The scattering length of the tail 1/r⁵ + 1/r⁶ outside a hard core in the s wave, bounded by its Born series

In the continuum in three dimensions, H = −∇² + g v(r) (ħ = 1, mass ½), with v(r) = 1/r⁵ + 1/r⁶ outside a hard core at r = 1, where the wavefunction vanishes. At zero energy and ℓ = 0 the radial function R approaches 1 − a/r. How tightly do N Born terms confine a at g = −9.4 and g = 150, and what changes with v divided by r²?

Bounds are rounded outwards (lower ones down, upper ones up), as is the limit on the eigenvalues x, but coefficients in formulas go to the nearest. Percentages, except shares of μ, come from the printed numbers.

Expand r R = Σ(−g)ⁿfₙ from the free solution f₀ = r − 1. Later orders are bounded and solve −fₙ₊₁″ = v fₙ with fₙ₊₁(1) = 0. Then a = 1 + m₀g − m₁g² + m₂g³ − …, with mₙ = fₙ₊₁(∞).

v f₀ = 1/r⁴ − 1/r⁶
f₁ = 7/60 − 1/(6r²) + 1/(20r⁴)
m₀ = 7/60 ≈ 0.1166667
v f₁ = 7/(60r⁵) + 7/(60r⁶) − 1/(6r⁷) − 1/(6r⁸) + 1/(20r⁹) + 1/(20r¹⁰)
f₂ = 4/525 − 7/(720r³) − 7/(1200r⁴) + 1/(180r⁵) + 1/(252r⁶) − 1/(1120r⁷) − 1/(1440r⁸)
m₁ = 4/525 ≈ 0.007619048
v f₂ = 4/(525r⁵) + 4/(525r⁶) − 7/(720r⁸) − 7/(450r⁹) − 1/(3600r¹⁰) + 1/(105r¹¹) + 31/(10080r¹²) − 1/(630r¹³) − 1/(1440r¹⁴)
f₃ = 57457/92664000 − 1/(1575r³) − 1/(2625r⁴) + 1/(4320r⁶) + 1/(3600r⁷) + 1/(259200r⁸) − 1/(9450r⁹) − 31/(1108800r¹⁰) + 1/(83160r¹¹) + 1/(224640r¹²)
m₂ = 57457/92664000 ≈ 0.0006200574
m₃ ≈ 0.00005208132, m₄ ≈ 4.401805×10⁻⁶, m₅ ≈ 3.725320×10⁻⁷, m₆ ≈ 3.153750×10⁻⁸

These are moments of a positive measure μ on the eigenvalues x of the Birman–Schwinger kernel K = √v (−∇²)⁻¹ √v, and a − 1 = ∫ g dμ/(1 + gx). Here Tr K = 2/15 ≈ 0.13333 and Tr K² = 193/25200 ≈ 0.0076587, which exceeds each x², so 0 < x < 1/11.4. For g > −11.4, Jensen's inequality for dμ shows that 1 + (7g/60)/(1 + 16g/245) is below a for repulsion and above it for attraction. For x dμ it gives a ≤ 1 + 7g/60 − (4g²/525)/(1 + 0.0813825g). For (1 − 11.4x)dμ, whose mean is (m₁ − 11.4m₂)/(m₀ − 11.4m₁) ≈ 0.0184637, it gives a ≥ 1 + 0.0377568g/(1 + 0.0184637g) + 0.0789099g/(1 + 5g/57). With m₀m₂ − m₁² ≈ 0.000014290, m₀m₃ − m₁m₂ ≈ 1.3519×10⁻⁶ and m₁m₃ − m₂² ≈ 1.2339×10⁻⁸, the two-point Gauss rule sharpens the first formula to 1 + (7g/60 + 0.00341810g²)/(1 + 0.0946041g + 0.000863451g²). Decimals are shown rounded, while these formulas, the Born sums and the bounds use unrounded ones. The tables use such rules for N moments, fixing nodes at the ends of the range as needed (Radau, Lobatto), and gaps are relative to a − 1 as found by direct integration.

At g = −9.4 the sector has no bound state, since 9.4 < 11.4:
N | Born sum | lower | upper | gap
1 | −0.09667 | −5.26 | −0.09 | 121%
2 | −0.7699 | −3.94 | −1.84 | 49%
3 | −1.285 | −3.66 | −2.96 | 16%
4 | −1.692 | −3.52 | −3.249 | 6.3%
5 | −2.015 | −3.343 | −3.2719 | 1.7%
6 | −2.272 | −3.2790 | −3.273272 | 0.13%
7 | −2.476 | −3.27353 | −3.2733185 | 0.0049%
Direct integration (uncertified) gives −3.2733199, so the four-term sum misses by 37% and the Gauss rule by 0.57%.

At g = 150 the series diverges, its radius being below m₀/m₁ ≈ 15.31:
N | Born sum | lower | upper | gap
1 | 18.50 | 2.23 | 18.5 | 533%
2 | −152.9 | 2.62 | 6.40 | 124%
3 | 1940 | 3.33 | 5.53 | 72%
4 | −24430 | 3.72 | 4.99 | 42%
5 | 309800 | 3.77 | 4.20 | 14%
6 | −3934000 | 4.019 | 4.18 | 5.3%
7 | 4.995×10⁷ | 4.023 | 4.0617 | 1.3%
Direct integration (uncertified) gives 4.0526, so the upper bound has 74% of the slack at N = 4.

With v divided by r²:
v f₀ = 1/r⁶ − 1/r⁸
f₁ = 11/420 − 1/(20r⁴) + 1/(42r⁶)
m₀ = 11/420 ≈ 0.02619048
v f₁ = 11/(420r⁷) + 11/(420r⁸) − 1/(20r¹¹) − 1/(20r¹²) + 1/(42r¹³) + 1/(42r¹⁴)
f₂ = 1292/1576575 − 11/(12600r⁵) − 11/(17640r⁶) + 1/(1800r⁹) + 1/(2200r¹⁰) − 1/(5544r¹¹) − 1/(6552r¹²)
m₁ = 1292/1576575 ≈ 0.0008194980
m₂ ≈ 0.00002988448, m₃ ≈ 1.114358×10⁻⁶
Now Tr K = 2/35 ≈ 0.057143 and Tr K² = 1877/1261260 ≈ 0.0014882, so 0 < x < 1/25. For g > −25, 1 + 0.00835380g/(1 + 0.0126926g) + 0.0178367g/(1 + g/25) ≤ a ≤ 1 + 11g/420 − (1292g²/1576575)/(1 + 0.0364668g). At g = −9.4 that is 0.6421 ≤ a ≤ 0.64364, around the integrated 0.643148, a gap of 0.43% instead of 16%. The Gauss rule 1 + (11g/420 + 0.000287240g²)/(1 + 0.0422573g + 0.000181183g²) gives a ≤ 0.643160. Numerically, the largest x is 1/26.68 instead of 1/11.81, and its share of μ 81% instead of 73%.